One electron on the bare nuclei of CH₅PS (SMILES PCS)

The 8 nuclei of CH₅PS are fixed by this idealized Z-matrix, in bohr and degrees:
P1
C2 P1 3.45
S3 C2 3.4 P1 103
H4 P1 2.65 C2 97 S3 −165
H5 P1 2.65 C2 97 S3 −70
H6 C2 2.05 P1 112 H4 −45
H7 C2 2.05 P1 112 H4 75
H8 S3 2.55 C2 96 P1 −55
One nonrelativistic electron in ℝ³ has H = −½Δ − Σ Zᵢ/rᵢ in atomic units. We enclose the deepest levels of this ion, CH₅PS⁴¹⁺.

Bounds are rounded outwards (lower ones down, upper ones up). Percentages come from the printed numbers.

Near a nucleus Z, the other 7 attract by Φ + U₁ + U₂ + …, where the multipole Uₗ has the angular mean square (Mₗrˡ)²/(2l+1), so M₁ is the field. Its 1s level should be near e = −Z²/2 − Φ. Distances are shown rounded, but all sums use them unrounded.
P1: Φ = 6/3.45 + 16/5.36 + 2×1/2.65 + 2×1/4.63 + 1/5.26 ≈ 6.101, so e ≈ −118.601. The fields, 0.56 from S3, 0.50 from C2, 0.14 from H4, 0.14 from H5 and 3 more, combine to M₁ = 1.06; M₂ = 0.185 and M₃ = 0.062.
S3: Φ = 15/5.36 + 6/3.4 + 1/7.44 + 1/5.70 + 2×1/4.57 + 1/2.55 ≈ 5.702, so e ≈ −133.702. The fields, 0.52 from P1, 0.52 from C2, 0.15 from H8, 0.048 from H6 and 3 more, combine to M₁ = 1.12; M₂ = 0.202 and M₃ = 0.056.

Cutting space into disjoint balls and their exterior, with Neumann conditions, lowers every level. For a nucleus alone in a ball of radius d, the slopes of hydrogen's regular s and p solutions at Zd give floors, in units of Z²: S (d = 1) has its first two levels above −0.501×256 and −0.126×256; P (d = 1) has its first two levels above −0.501×225 and −0.126×225; C (d = 0.7) has no level under −0.522×36; H (d = 0.6) has no level under −2.557. In S3's ball the others attract by at most Σ Z/(distance − 1) ≈ 15/4.36 + 6/2.4 + 1/6.44 + 1/4.70 + 2×1/3.57 + 1/1.55, which rounds up to 7.6. The exterior's potential is harmonic, so it is lowest on some ball's surface. For each ball, here are that attraction, the floors under its first two levels, and the floor under the potential on its surface.
ball | others | first | second | surface
P1 | 8.2 | −121.0 | −36.6 | −23.2
C2 | 13.7 | −32.5 | – | −22.3
S3 | 7.6 | −135.9 | −39.9 | −23.6
H8 (the worst H) | 13.7 | −16.3 | – | −15.4
So at most 2 levels lie under ρ = −39.9, set by S3's second level, and the ground energy is at least −135.9, against −882 for the united atom. The balls tried give no ρ a full hartree above the 1s levels of C, so those aren't enclosed.

With that count, Temple's lower bound lies about σ²/(−39.9 − e) under the energy of a trial function with variance σ². A plain 1s has σ² ≈ M₁²/Z² + 9M₂²/2Z⁴ + 45M₃²/Z⁶. The factor 1 + Σ Uₗ(1/(lZ²) + r/((l+1)Z)), over l ≤ L, cancels those multipoles and gains about 9M₁²/4Z⁴ + 15M₂²/2Z⁶ + 525M₃²/8Z⁸.
P1: σ² ≈ 1.06²/225 + 0.185²/11250 + 0.062²/253125 ≈ 0.0050, and with every remainder bounded it is at most 0.0050, costing 0.0050/78.7 = 6.4×10⁻⁵. Polarizing gains 5.0×10⁻⁵ + 2.3×10⁻⁸ + 9.8×10⁻¹¹, and leaves σ² ≤ 3.4×10⁻⁶, 3.5×10⁻⁸, 1.8×10⁻⁸ for L = 1, 2, 3.
S3: σ² ≈ 1.12²/256 + 0.202²/14564 + 0.056²/372827 ≈ 0.0049, and with every remainder bounded it is at most 0.0050, costing 0.0050/93.8 = 5.3×10⁻⁵. Polarizing gains 4.3×10⁻⁵ + 1.8×10⁻⁸ + 4.8×10⁻¹¹, and leaves σ² ≤ 3.1×10⁻⁶, 2.3×10⁻⁸, 1.4×10⁻⁸ for L = 1, 2, 3.

Lehmann's method treats the 2 functions together: if (H−λ)(H−ρ) is negative on the span of m of them, m levels lie between λ and ρ. Terms between sites are bounded by Cauchy–Schwarz. This and Ritz's upper bounds take 0.2 s of interval arithmetic. The table has each level's enclosure without polarization, its widths before rounding as L grows, and the best enclosure.
level | near | L=0 | widths at L=1, 2, 3 | best | width/Φ
1 | S3 | [−133.702361, −133.702308] | 3×10⁻⁸, 2×10⁻¹⁰, 1×10⁻¹⁰ | [−133.702351366, −133.702351365] | 2×10⁻⁸%
2 | P1 | [−118.600793, −118.600729] | 4×10⁻⁸, 4×10⁻¹⁰, 2×10⁻¹⁰ | [−118.600778914, −118.600778913] | 2×10⁻⁸%

To more digits P1's e is in [−118.6007293, −118.6007292], so level 2 lies between 4.96×10⁻⁵ and 4.98×10⁻⁵ below it. The balls' −135.9 was 1.6% too low.